Eight impenetrable particles of unequal masses

Point particles of masses 1, 1, 1, 1, 3, 3, 1 and 1 keep that order in a hard box of length 1. H = −Σ(1/mᵢ)∂ᵢ², and ψ vanishes at every contact, so this is a billiard in an 8-simplex. Bound its ground energy E, in units of π².

Bounds are rounded outwards (lower ones down, upper ones up). Percentages come from the printed bounds.

Equal masses m are free fermions with E = 204/m, and adding mass lowers E, so 68 ≤ E ≤ 204.

Let s₀, …, s₈ be the gaps. Their product φ is positive, and its local energy Hφ/φ, whose minimum is a lower bound (Barta), is 2/(s₀s₁) + 2/(s₁s₂) + 2/(s₂s₃) + 2/(s₃s₄) + 2/(3s₄s₅) + 2/(3s₅s₆) + 2/(s₆s₇) + 2/(s₇s₈). Apply AM–GM with the weights (8, 6, 6, 7, 4, 4, 6, 8)/49. The resulting monomial is least at s = (8, 14, 12, 13, 11, 8, 10, 14, 8)/98, so π²E ≥ 8×49³/(6¹⁸·7⁷·8⁴⁰·10¹⁰·11¹¹·12²⁰·13¹³·14²⁸)^(1/49), or E ≥ 101.5.

Dropping the kinetic energy of every (k + 1)-th particle turns it into a wall that may stand anywhere. A block between walls costs e/length², and by Hölder the blocks together cost at least (Σ∛e)³. Unequal blocks are triangles and tetrahedra, certified by finite elements. Their e and all cube roots are rounded down.

k | frozen particles | blocks' masses and e | cost
1 | 1, 3, 5, 7 | (1) 1; (1) 1; (3) 1/3; (1) 1 | (1 + 1 + 0.693 + 1)³ ≥ 50.36
1 | 2, 4, 6, 8 | (1) 1; (1) 1; (3) 1/3; (1) 1 | (1 + 1 + 0.693 + 1)³ ≥ 50.36
2 | 1, 4, 7 | (1, 1) 5; (3, 3) 5/3; (1) 1 | (1.709 + 1.185 + 1)³ ≥ 59.04
2 | 2, 5, 8 | (1) 1; (1, 1) 5; (3, 1) 3.111 | (1 + 1.709 + 1.459)³ ≥ 72.40
2 | 3, 6 | (1, 1) 5; (1, 3) 3.111; (1, 1) 5 | (1.709 + 1.459 + 1.709)³ ≥ 116.0
3 | 1, 5 | (1, 1, 1) 14; (3, 1, 1) 10.12 | (2.410 + 2.163)³ ≥ 95.63
3 | 2, 6 | (1) 1; (1, 1, 3) 10.12; (1, 1) 5 | (1 + 2.163 + 1.709)³ ≥ 115.6
3 | 3, 7 | (1, 1) 5; (1, 3, 3) 7.330; (1) 1 | (1.709 + 1.942 + 1)³ ≥ 100.6
3 | 4, 8 | (1, 1, 1) 14; (3, 3, 1) 7.330 | (2.410 + 1.942)³ ≥ 82.42

Each particle moves in k of its k + 1 rows, so E ≥ 50.36 + 50.36 ≥ 100.7, E ≥ (59.04 + 72.40 + 116.0)/2 ≥ 123.7 and E ≥ (95.63 + 115.6 + 100.6 + 82.42)/3 ≥ 131.4. From above, try Πsᵃ, with a power a for each gap.

gap | adjacent Σ1/m | a | Σ(1/m)/(2a − 1) | mean s
s₀ | 1 | 5/4 | 2/3 | 3.5/33 = 0.106
s₁ | 1 + 1 = 2 | 3/2 | 1 | 4/33 = 0.121
s₂ | 1 + 1 = 2 | 3/2 | 1 | 4/33 = 0.121
s₃ | 1 + 1 = 2 | 3/2 | 1 | 4/33 = 0.121
s₄ | 1 + 1/3 = 4/3 | 5/4 | 8/9 | 3.5/33 = 0.106
s₅ | 1/3 + 1/3 = 2/3 | 1 | 2/3 | 3/33 = 0.091
s₆ | 1/3 + 1 = 4/3 | 5/4 | 8/9 | 3.5/33 = 0.106
s₇ | 1 + 1 = 2 | 3/2 | 1 | 4/33 = 0.121
s₈ | 1 | 5/4 | 2/3 | 3.5/33 = 0.106

With Σ(2a + 1) = 33 and the fourth column's sum, Dirichlet's integral gives π²E ≤ 32×31×(70/9)/4. A polynomial factor improves on it:

degree | terms | E ≤ | excess over 131.4 | time
0 | 1 | 195.5 | 49% | 5 ms
1 | 9 | 194.4 | 48% | 7 ms
2 | 45 | 178.2 | 36% | 10 ms
3 | 165 | 175.0 | 33% | 50 ms

So 131.4 ≤ E ≤ 175.0, where the lower bound is that of k = 3. The last trial state has the mean gaps (0.099, 0.125, 0.125, 0.125, 0.109, 0.088, 0.108, 0.123, 0.098).